Ising model on the stuffed kagome lattice, with J₁, J₁′, J₂ and J₃′

The infinite stuffed kagome lattice consists of the integer points (x, y), of type A where x and y are both even and B elsewhere, with metric R² = x² + xy + y². Each site has a spin σ = ±1, and H = Σ J σᵢσⱼ, counting each pair once, with couplings labelled by symmetry class.

class | R² | example | pairs per site
1 | 1 | (0,0) to (1,0), A–B | 3/2
1′ | 1 | (1,0) to (0,1), B–B | 3/2
2 | 3 | (0,0) to (1,1), A–B | 3/2
3′ | 4 | (0,0) to (2,0), A–A | 3/4

Bound the ground-state energy per site, E₀, for (J₁, J₁′, J₂, J₃′) = (3, 3, 1, 3), (−5, 4, 1, 1), (−3, −3, 2, 2), (4, 2, −1, −1) and (−10, 8, −3, −2).

With spatial averages C = ⟨σᵢσⱼ⟩, the energy per site is E = (3/2)J₁C₁ + (3/2)J₁′C₁′ + (3/2)J₂C₂ + (3/4)J₃′C₃′. An inequality that holds in every state of a small cluster can be averaged over all the cluster's symmetry images. That makes it a linear constraint on these moments in any configuration, periodic or not. Below, a, b, c, … are the values on a cluster's sites, in order, and brackets give the classes of their pairs. Each step adds a constraint that the last optimum violates, and minimizes E again. The steps were picked from a wider search, with the final certificate known.

For (3, 3, 1, 3), E = (9/2)C₁ + (9/2)C₁′ + (3/2)C₂ + (9/4)C₃′. Term by term, E ≥ −51/4 at the moments (C₁, C₁′, C₂, C₃′) = (−1, −1, −1, −1).
On the straight row a (0,0), b (1,0), c (2,0) [ab, bc in class 1; ac in 3′], ⟨(a+b+c)²⟩ = 3 + 4C₁ + 2C₃′ ≥ 1, as the sum is odd, so L₁ = 1 + 2C₁ + C₃′ ≥ 0. It was −2 at the last optimum; now linear programming gives E ≥ −33/4 at (−1, −1, −1, 1).
On the equilateral triangle a (1,0), b (0,1), c (1,1) [all pairs in class 1′], (a+b+c)² ≥ 1 gives L₂ = 1 + 3C₁′ ≥ 0. It was −2; now E ≥ −21/4 at (−1, −1/3, −1, 1).
On (0,0), (1,0), (1,1) [ab in 1; bc in 1′; ac in 2], (a+b+c)² ≥ 1 gives L₃ = 1 + C₁ + C₁′ + C₂ ≥ 0. It was −4/3; now E ≥ −19/4 at (0, −1/3, −2/3, −1).
On (0,0), (2,0), (0,2) [all pairs in class 3′], (a+b+c)² ≥ 1 gives L₄ = 1 + 3C₃′ ≥ 0. It was −2; now E ≥ −17/4 at (−1/3, −1/3, −1/3, −1/3).
On a (0,0), b (1,0), c (2,0), d (0,1), e (1,1) [ab, ad, bc, ce in 1; bd, be, de in 1′; ae, cd in 2; ac in 3′], ⟨(a+b+c+d+e)²⟩ = 5 + 8C₁ + 6C₁′ + 4C₂ + 2C₃′ ≥ 1, so L₅ = 2 + 4C₁ + 3C₁′ + 2C₂ + C₃′ ≥ 0. It was −4/3; now E ≥ −13/4 at (−1/3, −1/3, 1/3, −1/3).
The certificate is E + 13/4 = (3/4)L₁ + (3/4)L₂ + (1/4)L₄ + (3/4)L₅, in which no term is negative. From above, a search of periodic cells suggests σ = −1 only at (0,0), (0,1), (1,2), (0,3), with periods (2,0), (−2,4) (8-site cell). Per cell 8 of 12, 8 of 12, 4 of 12 and 4 of 6 pairs are antiparallel, which matches the optimum, so E₀ = −13/4.
Relative to the ordering energy (a uniformly random configuration’s energy minus this one’s), 13/4, the gap went 292%, 154%, 62%, 46%, 31%, 0, and dropping one constraint reopens it to 15% (L₁), 38% (L₂), 15% (L₄) or 31% (L₅). For general couplings the multipliers are (3J₁ − 6J₂)/4 on L₁, (2J₁′ − 3J₂)/4 on L₂, (J₂ + J₃′ − J₁)/4 on L₄ and 3J₂/4 on L₅. Varying J₃′ alone, the proof holds for J₃′ ≥ 2.

For (−5, 4, 1, 1), E = −(15/2)C₁ + 6C₁′ + (3/2)C₂ + (3/4)C₃′. With L₁ to L₅, E ≥ −45/4 at (1, −1/3, −1, −1/3).
On (0,0), (1,0), (0,1) [ab, ac in 1; bc in 1′], (b+c−a)² ≥ 1 gives L₆ = 1 − 2C₁ + C₁′ ≥ 0. It was −4/3; now E ≥ −25/4 at (1/3, −1/3, −1, −1/3).
The certificate is E + 25/4 = (3/4)L₂ + (1/4)L₄ + (15/4)L₆ + (3/2)(1 + C₂). Take σ = +1 only at (0,0), (0,1), (3,1), (0,2), (1,2), with periods (2,2), (−2,4) (12-site √3×√3 cell). Per cell 6 of 18, 12 of 18, 18 of 18 and 6 of 9 pairs are antiparallel, which matches the optimum, so E₀ = −25/4.
Relative to the ordering energy, 25/4, the gap went 80%, 0, and dropping one constraint reopens it to 3.2% (L₄) or 80% (L₆). Dropping just L₂ costs nothing. The simpler choice of σ = −1 only at (1,0), with periods (2,0), (0,2) (4-site cell) has moments (1/3, −1/3, 1/3, 1), so the certificate's nonzero terms are L₄ = 4 and 1 + C₂ = 4/3, and it lies (1/4)·4 + (3/2)·(4/3) = 3 above the lower bound.

For (−3, −3, 2, 2), E = −(9/2)C₁ − (9/2)C₁′ + 3C₂ + (3/2)C₃′. With L₁ to L₆, E ≥ −25/2 at (1, 1, −1, −1/3).
On the sites of L₃, (a−b+c)² ≥ 1 gives L₇ = 1 − C₁ − C₁′ + C₂ ≥ 0. It was −2; now E ≥ −13/2 at (1, 1, 1, −1/3).
On (0,0), (2,0), (0,1) [ac in 1; bc in 2; ab in 3′], (a+b−c)² ≥ 1 gives L₈ = 1 − C₁ − C₂ + C₃′ ≥ 0. It was −4/3; now E ≥ −11/2 at (1/3, 1, 1/3, −1/3).
The certificate is E + 11/2 = (1/4)L₄ + (15/4)L₇ + (3/4)L₈ + (3/4)(1 − C₁′). Take σ = −1 only at (0,0), with periods (2,2), (−2,4) (12-site √3×√3 cell). Per cell 6 of 18, 0 of 18, 6 of 18 and 6 of 9 pairs are antiparallel, which matches the optimum, so E₀ = −11/2.
Relative to the ordering energy, 11/2, the gap went 127%, 18%, 0, and dropping one constraint reopens it to 9.1% (L₄), 127% (L₇) or 18% (L₈). As C₂ = 1/3 + (1/6)L₄ + (1/2)L₇ − (1/2)L₈ − (1/2)(1 − C₁′), any configuration within ε of E₀ has 1/3 − (2/3)ε ≤ C₂ ≤ 1/3 + (2/3)ε.

For (4, 2, −1, −1), E = 6C₁ + 3C₁′ − (3/2)C₂ − (3/4)C₃′. With L₁ to L₈, E ≥ −37/4 at (−1, −1/3, 1, 1).
On the sites of L₆, (a+b+c)² ≥ 1 gives L₉ = 1 + 2C₁ + C₁′ ≥ 0. It was −4/3; now E ≥ −21/4 at (−1, 1, 1, 1).
On the sites of L₈, (a−b+c)² ≥ 1 gives L₁₀ = 1 + C₁ − C₂ − C₃′ ≥ 0. It was −2; now E ≥ −17/4 at (−1/3, −1/3, 1, −1/3).
The certificate is E + 17/4 = (3/4)L₁ + (1/2)L₂ + (3/2)L₉ + (3/2)L₁₀. Take σ = −1 only where x − y ≡ 0 mod 3 (12-site √3×√3 cell). Per cell 12 of 18, 12 of 18, 0 of 18 and 6 of 9 pairs are antiparallel, which matches the optimum, so E₀ = −17/4.
Relative to the ordering energy, 17/4, the gap went 118%, 24%, 0, and dropping one constraint reopens it to 5.9% (L₂), 12% (L₉) or 24% (L₁₀). Dropping just L₁ costs nothing. For general couplings the multipliers are (3J₃′ − 6J₂)/4 on L₁, (2J₁′ + J₃′ − J₁ − 3J₂)/4 on L₂, (3J₁ + 9J₂ − 3J₃′)/4 on L₉ and −3J₂/2 on L₁₀. Varying J₂ alone, the proof holds for −5/3 ≤ J₂ ≤ −1/2. Above −1/2 the structure is beaten by σ = −1 only where y ≡ 1 mod 2 (4-site cell), with moments (−1/3, −1/3, −1/3, 1).

For (−10, 8, −3, −2), E = −15C₁ + 12C₁′ − (9/2)C₂ − (3/2)C₃′. With L₁ to L₁₀, E ≥ −14 at (1/3, −1/3, 1, 1/3).
On the sites of L₃, (b+c−a)² ≥ 1 gives L₁₁ = 1 − C₁ + C₁′ − C₂ ≥ 0. It was −2/3; now E ≥ −12 at (1/3, −1/3, 1/3, 1).
The certificate is E + 12 = (3/4)L₂ + (27/4)L₆ + (3/2)L₁₀ + 3L₁₁. Take σ = −1 only at (1,0), with periods (2,0), (0,2) (4-site cell). Per cell 2 of 6, 4 of 6, 2 of 6 and 0 of 3 pairs are antiparallel, which matches the optimum, so E₀ = −12.
Relative to the ordering energy, 12, the gap went 17%, 0, and dropping one constraint reopens it to 13% (L₂), 58% (L₆) or 17% (L₁₁). Dropping just L₁₀ costs nothing. As C₂ = 1/3 + (1/6)L₂ + (1/2)L₆ − L₁₁, any configuration within ε of E₀ has 1/3 − (1/3)ε ≤ C₂ ≤ 1/3 + (2/9)ε.

The searches whose results were kept took 0.4 s.